A ladder of bounds on the lowest ¹A₁g, ³Eu and ¹Eu levels of two electrons on charges 1, 1/2, 1/2, 1/2 and 1/2 (centred square, R = 3 bohr)

Two electrons move in the continuum around fixed point charges: X(2), X(3), X(4) and X(5) go round a square, at a distance R from X(1) at its centre, where R = 3. In atomic units Ĥ = h₁ + h₂ + 1/r₁₂, with h = −∇²/2 − 1/r_X(1) − (1/2)/r_X(2) − (1/2)/r_X(3) − (1/2)/r_X(4) − (1/2)/r_X(5). Energies omit the Coulomb energy among the centres, 4·(1/2)/3 + 4·(1/4)/4.243 + 2·(1/4)/6 ≈ 0.986. The point group is D4h, with X(1) at (0, 0, 0) and X(2) at (3.00, 0, 0) and the others placed by symmetry. In each of the sectors ¹A₁g (totally symmetric), ³Eu (transforming like x) and ¹Eu, the levels are E₀ ≤ E₁ ≤ …, with each multiplet counted once. Enclose E₀.

Bounds are rounded outwards (lower ones and ρ down, upper ones up). Percentage gaps come from the printed numbers.

The simplest bound unites the centres. With the hydrogen-like g_A = −∇²/2 − 3/r_A, h = (1/3)g_X(1) + (1/6)g_X(2) + (1/6)g_X(3) + (1/6)g_X(4) + (1/6)g_X(5), so dropping the repulsion and filling each g's shells gives at least −9 for singlets (1s²) and −5.625 for triplets (1s 2s). The states of h below −0.221 are counted by the eigenvalues above 1 of its Birman–Schwinger kernel. Expanding that in 1425 Sturmians, with a bound on the rest, shows that eigenvalue number 29 is at most 0.975, so there are only 28: 5×a₁g + 5×eu + 3×a₂u + 2×b₁g + 2×b₂g + 2×eg + b₂u + b₁u. Gaussian orbitals |i⟩ approximate those, and a₂u + 2×a₁g + eu + b₁g + b₂g + eg more allow for correlation. Bounds on their residuals prove h ≥ Σ eᵢ|i⟩⟨i| − 0.221(1 − P), where P projects on all 37. These are the main ones used below, with their radius about the centre of charge, their mean inverse distance from each kind of centre (which shows where they sit) and their e:

orbital | √⟨r²⟩ | ⟨1/r_X(1)⟩ | ⟨1/r_X(2)⟩ | e
1a₁g | 1.68 | 1.01 | 0.34 | −1.1671
1eu | 3.17 | 0.39 | 0.35 | −0.7383
2a₁g | 3.75 | 0.49 | 0.31 | −0.6331
3a₁g | 4.8 | 0.25 | 0.22 | −0.4118
2eu | 6.1 | 0.24 | 0.20 | −0.3737
4a₁g | 7.1 | 0.24 | 0.18 | −0.3331
3eu | 5.7 | 0.21 | 0.23 | −0.3128
4eu | 6.8 | 0.17 | 0.17 | −0.2660

¹A₁g has 7·8/2 (a₁g⊗a₁g) + 6·7/2 (eu⊗eu) + 4·5/2 (a₂u⊗a₂u) + 3·4/2 (b₁g⊗b₁g) + 3·4/2 (b₂g⊗b₂g) + 3·4/2 (eg⊗eg) + 1·2/2 (b₂u⊗b₂u) + 1·2/2 (b₁u⊗b₁u) = 79 configurations. ³Eu has 7·6 (a₁g⊗eu) + 6·3 (eu⊗b₁g) + 6·3 (eu⊗b₂g) + 4·3 (a₂u⊗eg) + 3·1 (eg⊗b₂u) + 3·1 (eg⊗b₁u) = 96 configurations. ¹Eu has 7·6 (a₁g⊗eu) + 6·3 (eu⊗b₁g) + 6·3 (eu⊗b₂g) + 4·3 (a₂u⊗eg) + 3·1 (eg⊗b₂u) + 3·1 (eg⊗b₁u) = 96 configurations. Without repulsion a configuration has its bare energy, the sum of its e. A state with an electron outside P is only known to lie above −1.1671 − 0.221 = −1.3881, a ceiling on every bound from these orbitals. Bazley's projection restores part of the repulsion: by Cauchy–Schwarz, 1/r₁₂ is at least the operator that is (Q r₁₂ Q)⁻¹ on a set Q of configurations and 0 elsewhere, so that replacement lowers every level.

Alone in Q, a configuration is lifted by 1/⟨r₁₂⟩, which is less than its true ⟨1/r₁₂⟩, while the others stay at their bare energies. The lowest few are:

sector | configuration | bare | ⟨r₁₂⟩ | bare + 1/⟨r₁₂⟩ | ⟨1/r₁₂⟩
¹A₁g | (1a₁g)² | −1.1671 − 1.1671 = −2.3342 | 2.131 | −1.86 | 0.635
¹A₁g | 1a₁g 2a₁g | −1.1671 − 0.6331 = −1.8002 | 3.697 | −1.53 | 0.417
¹A₁g | 1a₁g 3a₁g | −1.1671 − 0.4118 = −1.5789 | 4.753 | −1.37 | 0.252
¹A₁g | 1a₁g 4a₁g | −1.1671 − 0.3331 = −1.5002 | 6.821 | −1.35 | 0.211
³Eu | 1a₁g 1eu | −1.1671 − 0.7383 = −1.9054 | 3.615 | −1.63 | 0.320
³Eu | 1a₁g 2eu | −1.1671 − 0.3737 = −1.5408 | 5.906 | −1.37 | 0.209
³Eu | 1a₁g 3eu | −1.1671 − 0.3128 = −1.4799 | 5.575 | −1.30 | 0.207
³Eu | 1a₁g 4eu | −1.1671 − 0.2660 = −1.4331 | 6.669 | −1.28 | 0.171
¹Eu | 1a₁g 1eu | −1.1671 − 0.7383 = −1.9054 | 3.062 | −1.58 | 0.415
¹Eu | 1a₁g 2eu | −1.1671 − 0.3737 = −1.5408 | 5.836 | −1.37 | 0.240
¹Eu | 1a₁g 3eu | −1.1671 − 0.3128 = −1.4799 | 5.566 | −1.30 | 0.212
¹Eu | 1a₁g 4eu | −1.1671 − 0.2660 = −1.4331 | 6.667 | −1.28 | 0.172

With Q made of all configurations of the lowest orbitals (31 s in all), each sector's first two levels are bounded as follows:

orbitals | size of Q in ¹A₁g | E₀ ≥ | E₁ ≥ | size of Q in ³Eu | E₀ ≥ | E₁ ≥ | size of Q in ¹Eu | E₀ ≥ | E₁ ≥
1 | 1 | −1.8650 | −1.8002 | 0 | −1.9054 | −1.5408 | 0 | −1.9054 | −1.5408
3 | 2 | −1.8599 | −1.8002 | 1 | −1.6288 | −1.5408 | 1 | −1.5788 | −1.5408
4 | 4 | −1.8538 | −1.5789 | 2 | −1.6241 | −1.5408 | 2 | −1.5788 | −1.5408
5 | 5 | −1.8522 | −1.5789 | 2 | −1.6241 | −1.5408 | 2 | −1.5788 | −1.5408
7 | 7 | −1.8519 | −1.5789 | 4 | −1.6226 | −1.5408 | 4 | −1.5748 | −1.5408
12 | 13 | −1.8500 | −1.5002 | 11 | −1.6189 | −1.4799 | 11 | −1.5709 | −1.4799
17 | 24 | −1.8478 | −1.4756 | 23 | −1.6184 | −1.4331 | 23 | −1.5704 | −1.4331
28 | 47 | −1.8470 | −1.4750 | 55 | −1.6172 | ceiling | 55 | −1.5686 | ceiling
32 | 63 | −1.8383 | −1.4663 | 72 | −1.6149 | ceiling | 72 | −1.5664 | ceiling
37 | 79 | −1.8363 | −1.4654 | 96 | −1.6141 | ceiling | 96 | −1.5643 | ceiling

For a normalized ψ of K symmetrized correlated Gaussians, λ = ⟨Ĥ⟩ is an upper bound and r = (Ĥ − λ)ψ is the residual. If λ < ρ ≤ E₁, then (Ĥ − E₀)(Ĥ − ρ) ≥ 0, which gives Temple's E₀ ≥ λ − ‖r‖²/(ρ − λ). Even with half its kinetic energy, h is certified to stay above −1.79. So with T the electrons' kinetic energy and any s > 0, Ĥ + c ≥ (T + s)/2 for c = 3.58 + s/2. Dividing the product by Ĥ + c discounts the residual's short wavelengths, and gives the weighted bound E₀ ≥ λ − μ(ρ + c)/(ρ − λ) for a certified μ ≥ 2⟨r|(T + s)⁻¹|r⟩. Both norms are rounded up far enough to cover the rounding of λ.

¹A₁g has ρ = −1.466, s = 1 and c = 4.08:

K | λ | ‖r‖² | μ | Temple's bound | weighted bound | seconds
2 | −1.791 | 0.396 | 0.0553 | −3.01 | −2.236 | 0.2
4 | −1.808 | 0.291 | 0.0280 | −2.659 | −2.023 | 0.4
8 | −1.8180 | 0.174 | 0.00588 | −2.313 | −1.8617 | 1.1
16 | −1.82067 | 0.0794 | 0.000960 | −2.045 | −1.82775 | 2.6
32 | −1.82103 | 0.0322 | 0.000140 | −1.9118 | −1.82207 | 6.3
64 | −1.8210892 | 0.0134 | 1.24×10⁻⁵ | −1.8589 | −1.8211805 | 22
128 | −1.82109326 | 0.00600 | 1.22×10⁻⁶ | −1.8380 | −1.82110225 | 84

In the last row ρ − λ = 0.35509326, so the weighted bound subtracts 1.22×10⁻⁶·2.614/0.35509326 ≤ 0.00000899.

³Eu has ρ = −1.389, s = 1 and c = 4.08:

K | λ | ‖r‖² | μ | Temple's bound | weighted bound | seconds
2 | −1.577 | 0.289 | 0.0471 | −3.12 | −2.252 | 0.1
4 | −1.599 | 0.204 | 0.0178 | −2.571 | −1.828 | 0.2
8 | −1.6065 | 0.138 | 0.00659 | −2.241 | −1.6881 | 0.5
16 | −1.6094 | 0.0756 | 0.00179 | −1.953 | −1.6313 | 1.7
32 | −1.61019 | 0.0424 | 0.000329 | −1.802 | −1.61420 | 4.5
64 | −1.610328 | 0.0179 | 4.23×10⁻⁵ | −1.6913 | −1.610843 | 14
128 | −1.6103436 | 0.00708 | 5.73×10⁻⁶ | −1.6424 | −1.6104133 | 44

In the last row ρ − λ = 0.2213436, so the weighted bound subtracts 5.73×10⁻⁶·2.691/0.2213436 ≤ 0.0000697.

¹Eu has ρ = −1.389, s = 1 and c = 4.08:

K | λ | ‖r‖² | μ | Temple's bound | weighted bound | seconds
2 | −1.519 | 0.348 | 0.0547 | −4.20 | −2.652 | 0.1
4 | −1.543 | 0.244 | 0.0239 | −3.13 | −1.961 | 0.2
8 | −1.551 | 0.205 | 0.00976 | −2.82 | −1.714 | 0.6
16 | −1.5559 | 0.111 | 0.00232 | −2.221 | −1.5934 | 1.3
32 | −1.55687 | 0.0456 | 0.000421 | −1.829 | −1.56362 | 3.4
64 | −1.557036 | 0.0253 | 6.15×10⁻⁵ | −1.708 | −1.558021 | 12
128 | −1.557059 | 0.00835 | 8.05×10⁻⁶ | −1.6068 | −1.557188 | 47

In the last row ρ − λ = 0.168059, so the weighted bound subtracts 8.05×10⁻⁶·2.691/0.168059 ≤ 0.000129.

Here are the lower bounds together. In brackets is each one's gap to the best upper bound, relative to the ionization energy (the ion's ground energy, from a separate trial function, less this level's upper bound: −1.167 + 1.821 = 0.654 for ¹A₁g, −1.167 + 1.610 = 0.443 for ³Eu, −1.167 + 1.557 = 0.390 for ¹Eu).

method | ¹A₁g | ³Eu | ¹Eu
united centres | −9 (1098%) | −5.625 (906%) | −9 (1908%)
bare | −2.3342 (78%) | −1.9054 (67%) | −1.9054 (89%)
Bazley, one configuration | −1.8650 (6.7%) | −1.6288 (4.2%) | −1.5788 (5.6%)
Bazley, 37 orbitals | −1.8363 (2.3%) | −1.6141 (0.85%) | −1.5643 (1.9%)
Temple | −1.8380 (2.6%) | −1.6424 (7.2%) | −1.6068 (13%)
weighted | −1.82110225 (0.0014%) | −1.6104133 (0.016%) | −1.557188 (0.033%)
E₀ ∈ | [−1.82110225, −1.82109326] | [−1.6104133, −1.6103436] | [−1.557188, −1.557059]

³Eu − ¹A₁g is in [0.21067996, 0.21075865], and the first row whose bound on ³Eu proves that order is "Bazley, one configuration". ¹Eu − ¹A₁g is in [0.26390526, 0.26404325], and the first row whose bound on ¹Eu proves that order is "Bazley, one configuration". Adding at most 0.986 for the centres puts ¹A₁g below −0.835, at least 0.210 below separated centres with one 1s electron on a charge 1 and one 1s electron on a charge 1/2 (−1/2 − 1/8 = −0.625), which is not the only way to break up. The lowest triplet is ³Eu, as the same methods give ³A₁g ≥ −1.5335, ³A₂u ≥ −1.4899, ³B₁g ≥ −1.4689 and at least −1.3920 in every other sector. The last trial functions have these means, which are not bounds (Σ runs over the electrons, and equivalent centres are averaged):

state | kinetic energy | r₁₂ | 1/r₁₂ | Σ1/r_X(1) | Σ1/r_X(2)
¹A₁g | 0.665 | 3.07 | 0.411 | 1.550 | 0.674
³Eu | 0.718 | 4.20 | 0.271 | 1.262 | 0.669
¹Eu | 0.757 | 4.05 | 0.294 | 1.312 | 0.648